Ground-state phase diagram of the lattice gas on the lattice of A15 chains

The infinite lattice of A15 chains has sites (0,2,−1), (2,−1,0), (2,1,0), (0,2,1), (−1,0,2), (1,0,2), repeated with periods (4,0,0), (0,4,0) and (0,0,4), with metric R² = x² + y² + z². Each site has an occupation n = 0 or 1, and H = Σ V nᵢnⱼ + Σ W nᵢnⱼnₖ − Σ μ nᵢ, counting each pair once, with couplings labelled by symmetry class. W acts on every image of the triangle (2,−1,0), (2,1,0), (1,0,2) (4 per site).

class | R² | example | pairs per site
1 | 4 | (2,−1,0) to (2,1,0) | 1
2 | 6 | (2,1,0) to (0,2,1) | 4

Bound the ground-state energy per site, E₀, for all real V₁, V₂, W and μ.

With spatial averages θ = ⟨n⟩, P = ⟨nᵢnⱼ⟩ and T = ⟨nᵢnⱼnₖ⟩, the energy per site is E = −μθ + V₁P₁ + 4V₂P₂ + 4WT. An inequality that holds in every state of a small cluster can be averaged over all the cluster's symmetry images. That makes it a linear constraint on these moments in any configuration, periodic or not. Below, a, b, c, … are the values on a cluster's sites, in order, and brackets give the classes of their pairs.

On the triangle a (2,−1,0), b (2,1,0), c (1,0,2) [ac, bc in class 2; abc in T], ⟨ac(1−b) + bc(1−a)⟩ = 2P₂ − 2T, so L₁ = P₂ − T ≥ 0.
On the triangle a (2,−1,0), b (2,1,0), c (1,0,2) [ab in class 1; abc in T], L₂ = ⟨ab(1−c)⟩ = P₁ − T ≥ 0.
On (2,−1,0), (2,1,0), (1,0,2) [ab in class 1; ac, bc in 2; abc in T], ⟨a(1−b)(1−c) + b(1−a)(1−c)⟩ = 2θ − 2P₁ − 2P₂ + 2T, so L₃ = θ − P₁ − P₂ + T ≥ 0.
On the sites of L₁, L₄ = ⟨c(1−a)(1−b)⟩ = θ − 2P₂ + T ≥ 0.
On (2,1,0), (0,2,1), (1,0,2) [all pairs in class 2], the integer N = a+b+c has ⟨N⟩ = 3θ and ⟨N²⟩ = 3θ + 6P₂, so (N−1)(N−2) ≥ 0 gives L₅ = 1 − 3θ + 3P₂ ≥ 0.
On the sites of L₃, L₆ = ⟨(1−a)(1−b)(1−c)⟩ = 1 − 3θ + P₁ + 2P₂ − T ≥ 0.
On the tetrahedron a (2,−1,0), b (2,1,0), c (1,0,2), d (3,0,2), add these lines, whose means follow the arrows:
  a + b + c + d → 4θ
  −2(ab + cd) → −4P₁
  −2(ac + ad + bc + bd) → −8P₂
  3(abc + abd + acd + bcd) → 12T
Over 2⁴ states the least sum is 0, so L₇ = θ − P₁ − 2P₂ + 3T ≥ 0.
On the sites of L₇, add:
  −4(a + b + c + d) → −16θ
  4(ab + cd) → 8P₁
  4(ac + ad + bc + bd) → 16P₂
  −3(abc + abd + acd + bcd) → −12T
Over 2⁴ states the least sum is −4, so L₈ = 1 − 4θ + 2P₁ + 4P₂ − 3T ≥ 0.

These, with the obvious T ≥ 0, enclose a polytope with 10 vertices. As E is linear, its least value at a vertex bounds E₀ from below.

vertex | k with Lₖ = 0 | θ | P₁ | P₂ | T | E
I | 1, 2, 3, 4, 6, 8 | 1 | 1 | 1 | 1 | V₁ + 4V₂ + 4W − μ
II | 1, 3, 5, 6, 8 | 2/3 | 2/3 | 1/3 | 1/3 | (2V₁ + 4V₂ + 4W − 2μ)/3
III | 2, 4, 6, 7, 8 | 1/2 | 0 | 1/4 | 0 | (2V₂ − μ)/2
IV | 1, 3, 5, 7 | 1/3 | 1/3 | 0 | 0 | (V₁ − μ)/3
V | 1, 2, 3, 4, 7 | 0 | 0 | 0 | 0 | 0
VI | 3, 5, 6, 7 | 2/3 | 1/2 | 1/3 | 1/6 | (3V₁ + 8V₂ + 4W − 4μ)/6
VII | 5, 6, 7, 8 | 1/2 | 1/6 | 1/6 | 0 | (V₁ + 4V₂ − 3μ)/6
VIII | 1, 5, 8 | 1/3 | 1/6 | 0 | 0 | (V₁ − 2μ)/6
IX | 3, 4, 6, 7 | 3/4 | 1/2 | 1/2 | 1/4 | (2V₁ + 8V₂ + 4W − 3μ)/4
X | 1, 2, 8 | 1/4 | 0 | 0 | 0 | −μ/4

Periodic structures realize these:
I: the full lattice.
II: vacancies only where z ≡ 1 mod 2 (6-site cell, space group P4₂/mmc).
III: particles only where x − y + z ≡ 3 mod 4 (6-site cell, space group R32).
IV: particles only where y ≡ 1 mod 2 (6-site cell, space group P4₂/mmc).
V: the empty lattice.
VI: vacancies only where 2x + y + z ≡ 1, 3 mod 8 (12-site cell, space group P4₂/mnm).
VII: particles only at (3,0,−2), (0,2,−1), (2,−1,0), (0,2,1), (3,0,2), (2,1,4), with periods (4,0,0), (0,4,4), (0,4,−4) (12-site cell, space group P-42₁m).
VIII: particles only where 2x + y + z ≡ 1, 3 mod 8 (12-site cell, space group P4₂/mnm).
IX: vacancies only at (−1,0,−2), (2,−1,0), (0,2,1), (5,0,2), (0,−2,3), (2,1,4), with periods (4,4,4), (4,−4,4), (−4,4,4) (24-site cell, space group I-43d).
X: particles only at (−1,0,−2), (2,−1,0), (0,2,1), (5,0,2), (0,−2,3), (2,1,4), with periods (4,4,4), (4,−4,4), (−4,4,4) (24-site cell, space group I-43d).

As all 10 are realized, the bound is always exact. A realized vertex is a ground state wherever no adjacent vertex (in brackets) is lower, for example:
VIII: 3V₁ + 8V₂ + 8W ≥ 2μ (II), V₁ ≥ 0 (IV), 4V₂ ≥ μ (VII), μ ≥ 2V₁ (X).
IX: 2V₁ + 8V₂ + 12W ≥ μ (I), μ ≥ 2V₁ + 4V₂ + 4W (III), 3μ ≥ 2V₁ + 8V₂ + 4W (V), μ ≥ 8V₂ + 4W (VI).
X: 4V₁ + 16V₂ + 16W ≥ 3μ (I), 4V₂ ≥ μ (III), μ ≥ 0 (V), 2V₁ ≥ μ (VIII).

The last table starts from the box in which each moment has its own range, and admits the Lₖ by cluster size. It counts the region's vertices and those that a structure realizes. The searches whose results were kept took 0.06 s, with candidate clusters and inequalities already listed.

inequalities | vertices | realized | relative volume
none | 16 | 2 | 404
up to 3 sites | 7 | 5 | 1.30
up to 4 sites | 10 | 10 | 1.00